Bose–Hubbard model on the kagome lattice at filling 1/4

Each site of the infinite kagome lattice (corner-sharing triangles) holds any number of bosons, n = b†b. A site has 4 neighbours.
H = −Σ_⟨ij⟩ K_ij + Σ u_i, with K_ij = b_i†b_j + h.c. and u = 20n(n − 1).
Bound e, the lowest energy per site at mean density ⟨n⟩ = 1/4.

Bounds and percentage ranges are rounded outwards (lower ends down, upper ends up). Gaps and other percentages come from the printed numbers.

Anderson's bound writes H as a sum of overlapping cluster Hamiltonians h, each at least its lowest level. A chemical potential handles the density: replacing u by v = u + 4n shifts e by 1. Each h conserves N = Σ n, so small N can be diagonalized (levels at or near the minimum are rounded down, to certified floors). For the tail of large N, h is bounded by a sum of one-site floors, since ±K_ij ≤ n_i + n_j.
A bond has h = −K₁₂ + ¼(v₁ + v₂). On |1, 1⟩, |2, 0⟩ (symmetrized) it is [2, −2; −2, 12]. For N = 0…2 the lowest levels are 0, −0.0001, 1.615. For whole n the floor is 5n² − 5n ≥ 0 on each end, so h ≥ 0 for all N. So e ≥ −1 + 2 × (−0.0001) ≥ −1.001.

For the star of bonds around a site, let h be 0.5u + 1.5n at the centre, plus the mean of 0.5u + 0.98n − 2K over its 4 neighbours. For N = 0…5 the lowest levels are 0, −0.3081, −0.3077, −0.104, 0.317, 1.895. For whole n the floor is 10n² − 10.5n ≥ 5n − 5.5 on the centre and 2.5n² − 2.755n ≥ 5n − 5.51 on each of 4 tips, so h ≥ 5N − 27.54, which is at least 2.46 from N = 6 on. The stars add up to H with u replaced by u + 2.48n, so e ≥ −0.62 − 0.3081 ≥ −0.929.

Trial states bound e from above. The best Gutzwiller product of one-site states that was found has probabilities P(0), P(1), … ≈ 0.751, 0.248, 0.001, <0.001, … with |⟨b⟩| = 0.45. From its unrounded amplitudes, on-site energy 0.0315 and hopping −0.816 give e ≤ −0.784. Products of clusters of 2 sites, holding 1/4 of the bonds, give −0.792. Those of 3 sites, holding 1/2 of the bonds, give −0.806.

In the table, a cluster's bonds first have equal weights within a class, each with its share of its ends. Then each u, n and bond gets its own weight. The chemical potential is optimized for every entry. Sectors up to the listed N are certified one by one, on symmetric states, which hold the lowest level by Perron–Frobenius. A double star is a bond and every bond that touches it. A star's rim is the bonds among its tips. 'With all neighbours' adds every adjacent site, and all bonds among them. Gaps from the reweighted bounds to −0.806 are relative to T = 0.832, the size of the hopping energy in the cluster product.
clusters | sites | N ≤ | states in the largest sector | e ≥ (equal) | e ≥ (reweighted) | gap | seconds
bonds | 2 | 24 | 13 | −1.001 | −1.001 | 23% | 0.05
triangles | 3 | 4 | 4 | −1.001 | −1.001 | 23% | 0.02
stars | 5 | 6 | 27 | −0.945 | −0.928 | 15% | 0.05
stars with their rims | 5 | 6 | 43 | −0.935 | −0.927 | 15% | 0.08
double stars | 7 | 7 | 360 | −0.902 | −0.897 | 11% | 0.3
bonds with all neighbours | 7 | 7 | 360 | −0.920 | −0.897 | 11% | 0.3
triangles with all neighbours | 9 | 9 | 1178 | −0.906 | −0.880 | 8.9% | 0.4

Once averaged over the lattice's symmetries, a state has the same ⟨n⟩, ⟨u⟩ and ⟨K⟩ throughout each class, and reweighting exploits that. The optimum of the equally weighted triangles with all neighbours has these uncertified averages:
part | averages | its best share of the class's u or K
α: 3 sites of degree 4 | ⟨n⟩ = 0.23, ⟨u⟩ = 0.014 | 0.73
β: 6 sites of degree 2 | ⟨n⟩ = 0.27, ⟨u⟩ = 0.006 | 0.27
3 bonds α–α | ⟨K⟩ = 0.36 | 0.46
6 bonds α–β | ⟨K⟩ = 0.47 | 0.54
3 bonds β–β | ⟨K⟩ = 0.53 | <0.01
After reweighting, ⟨u⟩ = 0.017 on sites and ⟨K⟩ = 0.45 to 0.46 on bonds. Leaving the weights of n, of u or of the bonds unoptimized gives −0.898, −0.884 or −0.904. With all weights free, also making equivalent sites agree on every P(n) up to n = 4 adds nothing visible. At the reweighted optimum (−0.880) the 9-site cluster has N = 2 and 3 with weights 0.75 and 0.25, and P(n) ≈ 0.751, 0.249, <0.001, … on a site of degree 4, against 0.751, 0.249, <0.001, … in the cluster product. Thus −0.880 ≤ e ≤ −0.806, and the Gutzwiller bound is too high by 2.6% to 12% of T.

With the hopping scaled by s, using reweighted triangles with all neighbours:
s | e ≥ | Gutzwiller e ≤ | its largest |⟨b⟩|
1/4 | −0.217 | −0.189 | 0.44
1/2 | −0.436 | −0.384 | 0.44
3/4 | −0.657 | −0.582 | 0.45
5/4 | −1.106 | −0.990 | 0.46
3/2 | −1.333 | −1.199 | 0.46
2 | −1.791 | −1.625 | 0.46
As e is concave in s, the true hopping energy at s = 1 is at least (−1.791 + 0.806)/1 = −0.985 and at most (−0.806 + 0.217)/0.75 < −0.785.